Temple's bound for H₈⁷⁺ as a piece of the face-centred cubic lattice

Nuclei 1–8, each of charge 1, are fixed at (0,0,0), (0,1,1), (0,1,3), (1,0,1), (1,0,3), (1,1,2), (1,2,3) and (2,1,3), in units of 3/√2. An electron in ℝ³, at distances r₁, …, r₈ from them, has H = −½Δ − 1/r₁ − … − 1/r₈ in atomic units. We enclose its ground energy E from a trial function's mean ⟨H⟩ and variance σ².

Bounds are rounded outwards (lower ones down, upper ones up), and gaps come from the printed numbers. Each basis's ⟨H⟩ and Eckart's numerator are rounded up, and ρ and Eckart's denominator down.

The point group Cs makes the sites within {2,4}, {3,5} and {7,8} equivalent. The distances, which the sums use unrounded, are
site | to 1 | to 2 | to 3 | to 4 | to 5 | to 6 | to 7 | to 8 | others' charge/distance, summed | ⟨H⟩ in its 1s orbital
1 | 0 | 3 | 6.71 | 3 | 6.71 | 5.20 | 7.94 | 7.94 | 1.41 | −1.90
2 | 3 | 0 | 4.24 | 3 | 5.20 | 3 | 5.20 | 6 | 1.79 | −2.28
3 | 6.71 | 4.24 | 0 | 5.20 | 3 | 3 | 3 | 4.24 | 1.81 | −2.30
6 | 5.20 | 3 | 3 | 3 | 3 | 0 | 3 | 3 | 2.19 | −2.67
7 | 7.94 | 5.20 | 3 | 6 | 4.24 | 3 | 0 | 3 | 1.72 | −2.21

The ground state has no node, so the group leaves it unchanged, and all trial functions below are invariant too. If ρ is at most the next level of that symmetry, then ⟨(H−E)(H−ρ)⟩ ≥ 0, so E ≥ ⟨H⟩ − σ²/(ρ − ⟨H⟩) once ⟨H⟩ < ρ. Birman–Schwinger with N Sturmian shells on each of the 8 sites and a bounded tail certifies these floors under the first three such levels:
N | lowest | second | third | time
2 | −5.56 | −5.56 | −5.56 | 60 ms
4 | −3.11 | −3.01 | −2.95 | 0.1 s
6 | −2.82 | −2.55 | −2.44 | 0.4 s
8 | −2.78 | −2.48 | −2.34 | 1.5 s
9 | −2.765 | −2.460 | −2.321 | 2.9 s
So take ρ = −2.46.

As a first trial function u, add up
2e^(−0.8rᵢ²) for i = 2,4;
2e^(−0.8rᵢ²) for i = 3,5;
3e^(−0.1r₆²) + 10e^(−0.8r₆²);
2e^(−0.8rᵢ²) for i = 7,8.
With T = −½Δ and V = T − H, normalized u has ⟨T⟩ = 0.386, ⟨V⟩ = 3.023, ‖Tu‖² = 0.572, 2⟨Tu,Vu⟩ = 3.172 and ⟨V²⟩ = 9.973. So ⟨H⟩ is in [−2.637, −2.636] and σ² = ‖Hu‖² − ⟨H⟩² ≈ 0.572 − 3.172 + 9.973 − 6.954, from unrounded integrals, is at most 0.420, which gives E ≥ −2.637 − 0.420/0.176 ≥ −5.03.

Now give each site Gaussians with exponents 0.02×2.5ʲ, j = 0–31 for s, 1–10 for p, 1–6 for d and 2–4 for f, and keep their combinations of that symmetry; the interval integrals take 71 s. Temple uses the Ritz vector, and Lehmann's bound is Temple's maximized over the basis, which grows in j or in angular momentum, whichever gives the smaller σ². The split is the percentage of σ² within 0.12 of a site, from 0.12 to 1.2, and beyond 1.2 (uncertified).
basis | size | ⟨H⟩ | σ² ≤ | split | Temple | Lehmann | its gap/(−E)
s, j≤3 | 20 | −2.670 | 0.327 | 32/52/16 | −4.23 | −4.12 | 53%
s, j≤6 | 35 | −2.722 | 0.250 | 73/17/10 | −3.68 | −3.53 | 29%
s, j≤10 | 55 | −2.724 | 0.0850 | 52/18/30 | −3.05 | −3.01 | 10%
sp, j≤10 | 185 | −2.751 | 0.0434 | 91/3/6 | −2.91 | −2.89 | 5.0%
sp, j≤15 | 210 | −2.7516 | 0.00768 | 54/12/34 | −2.778 | −2.776 | 0.89%
sp, j≤20 | 235 | −2.7516 | 0.00410 | 13/23/64 | −2.766 | −2.764 | 0.45%
spd, j≤20 | 361 | −2.75301 | 0.000637 | 67/12/21 | −2.7552 | −2.7550 | 0.072%
spd, j≤25 | 386 | −2.753013 | 0.000264 | 22/28/50 | −2.75392 | −2.75370 | 0.025%
spdf, j≤25 | 473 | −2.753045 | 6.62×10⁻⁵ | 68/15/17 | −2.75328 | −2.75325 | 0.0074%
spdf, j≤31 | 503 | −2.7530457 | 2.61×10⁻⁵ | 19/37/44 | −2.753135 | −2.753112 | 0.0024%
In the last row Temple's bound is 2.61×10⁻⁵/0.293 ≈ 8.9×10⁻⁵ under ⟨H⟩, and beats the Sturmian floor −2.765.

Raising the top exponent from 191 to 18626 divides σ² by 5.7 and lifts Temple's bound by 0.13, while the unrounded ⟨H⟩ moves by 8×10⁻⁶. A missing cusp costs variance in proportion to (charge × ψ)² at the site. The best ψ has |ψ| = 0.0090 at {1}, |ψ| = 0.085 at {2,4}, |ψ| = 0.14 at {3,5}, |ψ| = 0.49 at {6} and |ψ| = 0.098 at {7,8}, which, counting every site, predicts shares of <1%, 5%, 12%, 77% and 6% (rounded to total 100%); within 0.12 of the sites, the row sp, j≤10 has <1%, 5%, 12%, 77% and 6%.

Leaving out some of the 503 functions moves the two unrounded bounds as follows:
left out | ⟨H⟩ rises by | Lehmann falls by
j>10 | 7.8×10⁻⁶ | 0.12
exponents up to 0.05 | 1.5×10⁻⁷ | 3.6×10⁻⁶
p | 0.0012 | 0.016
d | 0.00053 | 0.0051
f | 3.2×10⁻⁵ | 0.00045
those on {1} | 1.8×10⁻⁵ | 0.00011
those on {2,4} | 0.0027 | 0.0023
those on {3,5} | 0.0071 | 0.011
those on {6} | 0.036 | 0.21
those on {7,8} | 0.0036 | 0.0068

The second level's floor from N = 4, −3.01, is under E itself and can't serve as ρ. With ρ = −2.55 from N = 6, Temple's last gap would be 0.00013 in place of 8.9×10⁻⁵. Lehmann's method with two levels under ρ = −2.33 gives E ≥ −2.753092. Its floor for the second level of this symmetry, with the second Ritz value, puts that level in [−2.44141, −2.44103], which is [0.31163, 0.31207] above E. By Eckart's inequality, at most (⟨H⟩ − E)/(ρ − E) ≤ 4.7×10⁻⁵/0.293 ≤ 0.00017 of the last Ritz vector's squared norm lies outside the true state. Altogether −2.753092 ≤ E ≤ −2.7530457.